A lower bound from overlapping impurity models for an 11-site piece of the triangular lattice in the attractive Hubbard model

The sites, with one orbital each, lie on a triangular grid:

 1   2   3
   4   5   6   7
     8   9  10
          11

The 20 nearest-neighbour bonds are 1–2–3, 4–5–6–7, 8–9–10–11, 1–4, 2–4, 2–5, 3–5, 3–6, 4–8, 5–8, 5–9, 6–9, 6–10, 7–10 and 9–11. The Hamiltonian is H = −t Σ hᵢⱼ + Σ εᵢnᵢ + U Σ nᵢ↑nᵢ↓, where hᵢⱼ = Σσ (c†ᵢσ cⱼσ + h.c.) hops along a bond. Here t = 1 and U = −2, so energies are in units of t. The site energy εᵢ is 2 on sites 6 and 9, and 0 elsewhere.

We bound E₀, the lowest energy of this finite lattice model with 10 electrons, by writing H as small impurity models plus free electrons.

Bounds are rounded outwards (lower ones down, upper ones up, after a tiny safety margin that can shift even round values). Gaps and their percentages come from the printed numbers.

The one-electron levels are −3.675, −2.230, −0.890, −0.796, −0.208, 1.137, 1.321, 1.472, 1.507, 2.771 and 3.591, so 10 free electrons close a shell below a gap of 1.345. The best determinant found gives −20.787 and a Lanczos vector of spin 0 over 213,444 determinants gives E₀ ≤ −21.248. The difference, 0.461, serves as the correlation energy.

Let P be the spin-summed density matrix of free electrons at a temperature τ. For τ = 0.5, the best of seven tried for single sites, the chemical potential is 0.30 and the occupations, each rounded from its full value, are over 1.99, 1.99, 1.83, 1.80, 1.47, 0.32, 0.23, 0.18, 0.17, 0.01 and under 0.01. In P, site i is tied to just one other orbital, its bath fᵢ ∝ Σ Pᵢⱼcⱼ over j ≠ i. Since −2n↑n↓ = −(n − 1)² − (n − 1), we take from H, for each site, the two-orbital piece −(nᵢ − 1)² − vΣσ(c†ᵢσfᵢσ + h.c.) + a(nᵢ − 1) + b(Σσ f†ᵢσfᵢσ − 1), with fᵢ normalized. What remains has no interaction, and the lowest energies of all the parts add up to a lower bound, although the fᵢ overlap. A piece's lowest energy is taken over all electron numbers. Below, fᵢ is row i of 100P, rounded and without its smallest entries, for the first of the equivalent sites; v, a and b are tuned; and the slack is the piece's mean in the symmetry-averaged trial state less its bound.

sites | fᵢ ∝ | v | a | b | energy ≥ | slack
1 | 50c₂ + 50c₄ − 17c₅ − 14c₃ − 14c₈ − 10c₆ − 10c₉ + 8c₁₀ + 6c₇ + 6c₁₁ | 0.45 | −0.31 | −0.24 | −1.5501 | 0.060
2, 4 | 50c₁ + 45c₃ + 36c₄ + 26c₅ − 21c₈ − 10c₉ − 5c₁₀ − 4c₇ + 3c₆ | 0.6 | −0.13 | −0.26 | −1.8145 | 0.051
3, 8 | 46c₅ + 45c₂ + 36c₆ − 24c₈ − 21c₄ − 14c₁ − 9c₁₁ − 7c₁₀ − 3c₇ | 0.53 | −0.3 | −0.21 | −1.6806 | 0.047
5 | 46c₃ + 46c₈ + 31c₆ + 31c₉ + 26c₂ + 26c₄ − 17c₁ − 7c₇ − 7c₁₁ − 6c₁₀ | 0.62 | 0.07 | −0.13 | −1.8689 | 0.064
6, 9 | 40c₇ + 36c₃ + 35c₁₀ + 31c₅ + 20c₉ − 10c₁ − 10c₄ + 3c₂ | 0.56 | 0.77 | 0.2 | −1.9711 | 0.020
7, 11 | 52c₁₀ + 40c₆ − 24c₁₁ − 9c₈ − 7c₅ + 6c₁ − 4c₂ − 3c₃ | 0.48 | −0.39 | −0.22 | −1.6169 | 0.026
10 | 52c₇ + 52c₁₁ + 35c₆ + 35c₉ + 8c₁ − 7c₃ − 7c₈ − 6c₅ − 5c₂ − 5c₄ | 0.7 | −0.1 | −0.27 | −2.0059 | 0.054

The 11 pieces add up to at least −19.5911. H's one-body matrix less theirs has eigenvalues e = −1.987, −0.429, 0.528, 0.636, 0.646 (twice), 0.649, 0.737, 0.793, 1.553 and 2.289, and the remainder is Σ e(n − 1) over those orbitals, plus Σεᵢ + (U/2)(10 − 11) = 5. With 10 electrons Σ e(n − 1) is at least −7.274, so E₀ ≥ 5 − 7.274 − 19.5911 = −21.8651. The 11 pieces' slacks add up to 0.466, which is 76% of the 0.6171 between this and the upper bound. The pieces take so much hopping that the gap at the Fermi level shrinks from 1.345 to almost nothing in the remainder.

With P unrounded, τ sets how far the baths reach. A piece can also be a bond with its baths (orthogonalized to it and each other), any one-body terms and tuned shares of U. Each bound is found and verified in about 0.2 s for sites and 1.7 s for bonds, and gaps are shares of the correlation energy.

τ | neighbours' share of Σ Pᵢⱼ², i ≠ j | E₀ ≥ from 11 sites | gap | E₀ ≥ from 20 bonds | gap
0.1 | 82% | −21.897 | 141% | −21.538 | 63%
0.2 | 83% | −21.878 | 137% | −21.535 | 62%
0.3 | 85% | −21.850 | 131% | −21.527 | 61%
0.5 | 90% | −21.821 | 124% | −21.520 | 59%
0.7 | 93% | −21.861 | 133% | −21.529 | 61%
1 | 97% | −22.008 | 165% | −21.560 | 68%
2 | 99.6% | −22.329 | 234% | −21.659 | 89%

Without baths, the bounds and gaps are −25.600 (944%) for sites, −24.540 (714%) for bonds, −22.981 (376%) for triples and −22.280 (224%) for connected sets of four. At best, −21.520 ≤ E₀ ≤ −21.248. At other U, the best of those temperatures give:

U | best determinant | E₀ ≤ | τ | E₀ ≥ from sites | gap | τ | E₀ ≥ from bonds | gap
−0.5 | −16.8621 | −16.8929 | 0.1 | −16.9418 | 159% | 0.1 | −16.9146 | 70%
−1 | −18.143 | −18.265 | 0.2 | −18.448 | 150% | 0.2 | −18.348 | 68%
−4 | −26.831 | −28.137 | 1 | −29.472 | 102% | 1 | −28.742 | 46%
−8 | −43.280 | −44.727 | 2 | −46.596 | 129% | 2 | −45.490 | 53%